OHe⁹⁺ at a bond length of 0.8: a two-sided bound from Temple's inequality, and the terms that raise the lower bound

An electron moves around two fixed nuclei on the z axis: A, of charge 8, at z = −0.4, and B, of charge 2, at z = 0.4. Its distances are a from A and b from B. E is the ground-state energy. In atomic units, without the constant Coulomb energy between A and B,
  H = −∇²/2 + V, with V = −8/a − 2/b.
The task is to bound E from both sides, without a basis set. Proved bounds are rounded outwards at each step, starting from unrounded values. The window and the final percentages come from the printed energies, and a number after “at most” is rounded up.

The configurations are |a − b| ≤ 0.8 ≤ a + b. Let c = (a² + b² − 0.64)/(2ab), the cosine of the angle between the directions to A and B. The lowest state is unique and has no nodes, so it is a function of a and b. With Δ = ∇²,
  |∇a|² = 1, |∇b|² = 1, ∇a·∇b = c, Δa = 2/a, Δb = 2/b.

Let E₁ be the next level among states of this form, or the start of their continuum if there is none. On these states (H − E)(H − E₁) ≥ 0, as no level lies between. For a trial state with mean ⟨H⟩ < E₁ and variance σ² = ⟨H²⟩ − ⟨H⟩², that gives
  ⟨H⟩ − σ²/(E₁ − ⟨H⟩) ≤ E ≤ ⟨H⟩ (Temple's inequality).
E₁ may be replaced by a proved lower bound that is still above ⟨H⟩, but not by a variational estimate, which is too high. So first bound E₁ from below.

Give the nuclei shares κ₁ and κ₂ of the kinetic energy, with κ₁ + κ₂ = 1. The two parts are hydrogen-like, with levels −32/(κ₁n²) and −2/(κ₂n²) for n ≥ 1. At the best split, these add up to −(8/n₁ + 2/n₂)²/2. By Weyl's inequality, n₁ = n₂ = 1 bounds the lowest level, and n₁ = 2, n₂ = 1 the second. This proves E₁ ≥ −18.

That argument ignores how much the two nuclei's lowest orbitals overlap. The Birman–Schwinger principle uses it. Let T = (k² − ∇²)/2. The eigenvalues of T⁻¹(1/a) are 1/(kn) for n ≥ 1, and the largest belongs to the Sturmian exp(−ka). So in the inner product ⟨f|T|g⟩,
  kT⁻¹(8/a + 2/b) ≤ 5 + (8Π₁ + 2Π₂)/2,
where Π₁ and Π₂ project on the two nuclei's Sturmians. Their overlap is O = (1 + w) exp(−w), with w = 0.8k, so the second largest eigenvalue of 8Π₁ + 2Π₂ is Λ = 5 − √(9 + 16O²). At most one level lies below −k²/2 if 5 + Λ/2 ≤ k. Iterate, working from unrounded values and rounding k up:
  k | O | Λ | 5 + Λ/2
  6 | 0.0477 | 1.9939 | 5.9970
The condition holds at k = 6, which proves E₁ ≥ −18.0.

The better of these is E₁ ≥ −18. Now take ψ = P exp(−S). For any function g,
  H(g exp(−S)) = (Wg + ∇S·∇g − Δg/2) exp(−S), with W = V + ΔS/2 − |∇S|²/2.
The variance is the mean square of Hψ/ψ − ⟨H⟩, the deviation of the local energy. Each round shows how much of it lies in a few regions, but chooses its term by scanning a fixed list of 12 terms for P and 3 for S. A constant in a denominator is tried at two values, and the better is used. Terms are ranked by the lower bound that they give. The best term, one of the next four, the one with the lowest ⟨H⟩ and a few drawn at random are shortlisted and optimized more thoroughly, and the best of them is kept. A large variational calculation, which is no part of the proof, is done first to set the regions and the constants, to measure gains and to judge when to stop.
The tables below are only computed. Those of the shortlists use unrounded values, and leave out near-ties with the best. For each state that is kept, P is optimized again after S is rounded, and ⟨H⟩ and σ² are enclosed by quadrature with rigorous error bounds.

Start with S = 8a + 0.06b and P = 1. The local energy is
  W = −1.94/b − 32.0018 − 0.48c,
so its mean and variance follow from those of its terms, which are shown rounded:
  term | mean | covariances with the terms so far
  1/b | 1.2529085 | 0.04485
  c | 0.1491136 | −0.0953, 0.3197
Then ⟨H⟩ ≈ −34.504017 and σ² ≤ 0.0650. Temple's correction is at most 0.0650/16.5 ≤ 0.00394, which proves −34.50796 ≤ E ≤ −34.50401.

Round 1. Of four regions, which may overlap, those with the most variance are:
  region | probability | share of σ² | mean deviation there
  b < 0.5 | 1% | 47% | −1.7
  a > 0.4 | 5% | 51% | −0.14
  c < −0.8 | 6% | 26% | −0.09
With S = αa + βb, some shortlisted terms for P have these values of ∇S·∇g − Δg/2:
  g = b: −1/b + β + αc
  g = ab: −a/b − b/a − c + αb + βa + αac + βbc
With all the parameters optimized again for each shortlisted term:
  term | its coefficient | ⟨H⟩ | σ² | lower bound
  (a − b)⁴ in S | −0.023 | −34.504973 | 0.0359 | −34.50715
  b in P | no gain (meaning under about 1% of what is left to gain)
  ab in P | −0.17 | −34.505286 | 0.0239 | −34.50674
Keep ab in P. Rounded, S = 7.86a + 0.05b and P = 1 − 0.17ab.
Then ⟨H⟩ ≈ −34.505310 and σ² ≤ 0.0237. Temple's correction is at most 0.0237/16.5 ≤ 0.00144, which proves −34.50675 ≤ E ≤ −34.50530.

Round 2. Of four regions, which may overlap, those with the most variance are:
  region | probability | share of σ² | mean deviation there
  b < 0.5 | 1% | 62% | −1.0
  a > 0.4 | 5% | 74% | −0.37
  c < −0.8 | 6% | 23% | −0.06
With S = αa + βb, some shortlisted terms for P have these values of ∇S·∇g − Δg/2:
  g = (a − b)⁴: −4(a − b)³/a + 4(a − b)³/b + 12(a − b)²(c − 1) + 4α(1 − c)(a − b)³ + 4β(a − b)³(c − 1)
  g = 1/(0.5 + b)³: 3/(b(0.5 + b)⁴) − 3β/(0.5 + b)⁴ − 3αc/(0.5 + b)⁴ − 6/(0.5 + b)⁵
With all the parameters optimized again for each shortlisted term:
  term | its coefficient | ⟨H⟩ | σ² | lower bound
  (a − b)⁴ in P | 0.012 | −34.5055824 | 0.0161 | −34.506559
  (a − b)³ in S | 0.018 | −34.5056481 | 0.0143 | −34.506517
  1/(0.5 + b)³ in P | 0.041 | −34.5056893 | 0.0108 | −34.506344
  (a − b)² in S | −0.045 | −34.5058440 | 0.00881 | −34.506378
Keep 1/(0.5 + b)³ in P, although (a − b)² in S gives a lower ⟨H⟩. Rounded, S = 7.87a + 0.005b and P = 1 − 0.164ab + 0.04/(0.5 + b)³.
Then ⟨H⟩ ≈ −34.5056737 and σ² ≤ 0.0112. Temple's correction is at most 0.0112/16.5 ≤ 6.79×10⁻⁴, which proves −34.506353 ≤ E ≤ −34.505673.

Round 3. Of four regions, which may overlap, those with the most variance are:
  region | probability | share of σ² | mean deviation there
  b < 0.5 | 1% | 47% | −0.47
  a > 0.4 | 5% | 73% | −0.27
  c < −0.8 | 7% | 6% | 0.05
With S = αa + βb, some shortlisted terms for P have these values of ∇S·∇g − Δg/2:
  g = (a − b)⁶: −6(a − b)⁵/a + 6(a − b)⁵/b + 30(a − b)⁴(c − 1) + 6α(1 − c)(a − b)⁵ + 6β(a − b)⁵(c − 1)
  g = b²: −3 + 2βb + 2αbc
  g = a²: −3 + 2αa + 2βac
  g = 1/(2 + b)²: 2/(b(2 + b)³) − 2β/(2 + b)³ − 2αc/(2 + b)³ − 3/(2 + b)⁴
With all the parameters optimized again for each shortlisted term:
  term | its coefficient | ⟨H⟩ | σ² | lower bound
  (a − b)⁶ in P | 0.0024 | −34.5057146 | 0.0103 | −34.506337
  b² in P | no gain
  a² in P | 0.043 | −34.5059085 | 0.00564 | −34.506250
  b in P | 0.31 | −34.5057099 | 0.0100 | −34.506316
  1/(2 + b)² in P | −0.70 | −34.5056963 | 0.0104 | −34.506329
  (a − b)² in S | −0.025 | −34.5058550 | 0.00706 | −34.506283
Keep a² in P. Rounded, S = 7.855a + 0.01b and P = 1 − 0.187ab + 0.037/(0.5 + b)³ + 0.04a².
Then ⟨H⟩ ≈ −34.5059073 and σ² ≤ 0.00569. Temple's correction is at most 0.00569/16.5 ≤ 3.45×10⁻⁴, which proves −34.506253 ≤ E ≤ −34.505907.

Round 4. Of four regions, which may overlap, those with the most variance are:
  region | probability | share of σ² | mean deviation there
  b < 0.5 | 1% | 66% | −0.27
  a > 0.4 | 5% | 83% | −0.14
  c < −0.8 | 7% | 10% | 0.055
With S = αa + βb, some shortlisted terms for P have these values of ∇S·∇g − Δg/2:
  g = a: −1/a + α + βc
  g = 1/(2 + b)³: 3/(b(2 + b)⁴) − 3β/(2 + b)⁴ − 3αc/(2 + b)⁴ − 6/(2 + b)⁵
  g = b(a − b)²: −a²/b + 6a + 2b²/a − 9b − 2ac + 4bc + 2αab − 2αb² + βa² − 4βab + 3βb² + αa²c − 4αabc + 3αb²c + 2βabc − 2βb²c
With all the parameters optimized again for each shortlisted term:
  term | its coefficient | ⟨H⟩ | σ² | lower bound
  a in P | −0.64 | −34.5060202 | 0.00255 | −34.506175
  1/(2 + b)³ in P | −1.7 | −34.5059362 | 0.00455 | −34.506212
  (a − b)² in S | 0.026 | −34.5059131 | 0.00542 | −34.506241
  1/(2 + b)² in P | −1.1 | −34.5059388 | 0.00449 | −34.506211
  b(a − b)² in P | −0.015 | −34.5059263 | 0.00498 | −34.506228
Keep a in P. Rounded, S = 7.25a + 0.02b and P = 1 − 0.14ab + 0.03/(0.5 + b)³ + 0.29a² − 0.649a.
Then ⟨H⟩ ≈ −34.5060213 and σ² ≤ 0.00259. Temple's correction is at most 0.00259/16.5 ≤ 1.57×10⁻⁴, which proves −34.506179 ≤ E ≤ −34.506021.

Round 5. Of four regions, which may overlap, those with the most variance are:
  region | probability | share of σ² | mean deviation there
  b < 0.5 | 1% | 49% | −0.02
  a > 0.4 | 5% | 77% | within ±0.005
  c < −0.8 | 7% | 8% | 0.046
With S = αa + βb, some shortlisted terms for P have these values of ∇S·∇g − Δg/2:
  g = 1/(0.5 + a + b): 1/(a(0.5 + a + b)²) + 1/(b(0.5 + a + b)²) − α(1 + c)/(0.5 + a + b)² − β(1 + c)/(0.5 + a + b)² − 2(1 + c)/(0.5 + a + b)³
With all the parameters optimized again for each shortlisted term:
  term | its coefficient | ⟨H⟩ | σ² | lower bound
  b² in P | no gain
  (a − b)³ in S | no gain
  1/(2 + b)³ in P | −0.52 | −34.5060171 | 0.00252 | −34.506170
  1/(0.5 + a + b) in P | −0.095 | −34.5060269 | 0.00188 | −34.506141
Keep 1/(0.5 + a + b) in P. Rounded, S = 7.4a + 0.07b and P = 1 − 0.104ab + 0.037/(0.5 + b)³ + 0.22a² − 0.539a − 0.1/(0.5 + a + b).
Then ⟨H⟩ ≈ −34.5060270 and σ² ≤ 0.00190. Temple's correction is at most 0.00190/16.5 ≤ 1.16×10⁻⁴, which proves −34.506143 ≤ E ≤ −34.506026.
The last table's best bound is within the search's tolerance of the large calculation's E, so stop here.

The window is 1.2×10⁻⁴ wide, at most 3.4×10⁻⁶ of the binding energy below the continuum at 0. The large variational calculation gives E ≈ −34.506074 and E₁ ≤ −11.8 (computed). So 59% of the window lies below E, and a better bound on E₁ could cut Temple's correction by at most 28%.